Exact dimer ground states of a spin-1 chain with one dimer per cell

Each cell n ∈ ℤ has spins aₙ and bₙ of length 1 (ħ = 1), in that order. With Tₙ = aₙ + bₙ,

H = D + λV, D = Σₙ 0.5 Tₙ², V = Σₙ [aₙ·Tₙ₊₁ + bₙ·Tₙ₊₁ + aₙ₊₁·Tₙ].

Singlets on these dimers have energy 0. Bracket the range −λ₋ ≤ λ ≤ λ₊ in which no state is lower.

Bounds are rounded outwards (lower ones down, upper ones up), but values after ≈ are rounded to the nearest. Percentages come from the printed bounds.

If C is a spin, or a sum of spins, outside a dimer of total spin T, and has length at most ℓ, then −r T²/2 ≤ C·T ≤ ℓ T²/2, with r = 1 for ℓ = ½ and ℓ + 1 otherwise, the triplet being the worst case. H ≥ 0 as long as each dimer's term in D pays for its terms in λV.

For λ > 0, the terms of V, grouped by dimer, obey (aₙ₋₁ + bₙ₋₁ + aₙ₊₁)·Tₙ ≥ −4 Tₙ²/2, so λ₊ ≥ 1/4. H is also the sum of the translates of

0.16 T₁² + 0.28 T₂² + 0.06 T₃² + λ[0.48 a₁·T₂ + 0.52 a₂·T₃ + 0.56 b₁·T₂ + 0.44 b₂·T₃ + 0.54 a₂·T₁ + 0.46 a₃·T₂],

which on a₁…b₃ first turns negative at |λ| = 0.4037 for total spin 0, 0.3840 for 1, 0.3887 for 2 and 0.4511 for 3 (and no sooner for any other), so λ₊ ≥ 0.384.

Any state with ⟨λV⟩ < 0 wins once |λ| > ⟨D⟩/|⟨V⟩|. Trial states that gained little or nothing are left out. As a product state that repeats every two cells, couple b₁ + a₃ (spin 2) with a₂ to total spin 1, pointing up, so that, for example, ⟨b₁·a₂⟩ = −3/2, ⟨bᶻ₁⟩ = 3/4 and ⟨aᶻ₂⟩ = −1/2; point b₂ down. Per cell this has ⟨D⟩ = 81/32 and ⟨V⟩ = −87/16, so λ₊ ≤ 27/58 ≈ 0.4655. Matrix-product states of bond dimension χ give λ₊ ≤ 2.9502/7.0838 ≤ 0.4165 (χ = 4), 2.9292/7.1093 ≤ 0.4121 (χ = 8) and 2.9255/7.1138 ≤ 0.4113 (χ = 16). Sharing each term among its copies in a cluster, equally or optimally, gives these lower bounds on λ₊:

best cluster tried of each length | equal shares | optimized | short of 0.4113 by | time
a₁…b₂ | 0.333 | 0.333 | 19% | 0.03 s
a₁…a₃ | 0.352 | 0.352 | 14% | 0.05 s
a₁…b₃ | 0.344 | 0.384 | 6.6% | 0.1 s
a₁…a₄ | 0.366 | 0.384 | 6.6% | 0.4 s
a₁…b₄ | 0.3569 | 0.394 | 4.2% | 4 s

So 0.394 ≤ λ₊ ≤ 0.4113. The lower bound comes from the row a₁…b₄, and the upper from the state with χ = 16, by separate certificates that are not printed.

For λ < 0, the terms of −V, grouped by dimer, obey −(aₙ₋₁ + bₙ₋₁ + aₙ₊₁)·Tₙ ≥ −3 Tₙ²/2, so λ₋ ≥ 1/3. H is also the sum of the translates of

0.25 T₁² + 0.25 T₂² + λ[a₁·T₂ + b₁·T₂ + a₂·T₁],

which on a₁…b₂ first turns negative at |λ| = 0.9385 for total spin 1, 0.6039 for 2, 0.5895 for 3 and 0.5000 for 4 (and no sooner for any other), so λ₋ ≥ 0.5.

As a product state that repeats every cell, point a₁, b₁ up. Per cell this has ⟨D⟩ = 3 and ⟨V⟩ = 6, so λ₋ ≤ 1/2. So λ₋ = 1/2 exactly.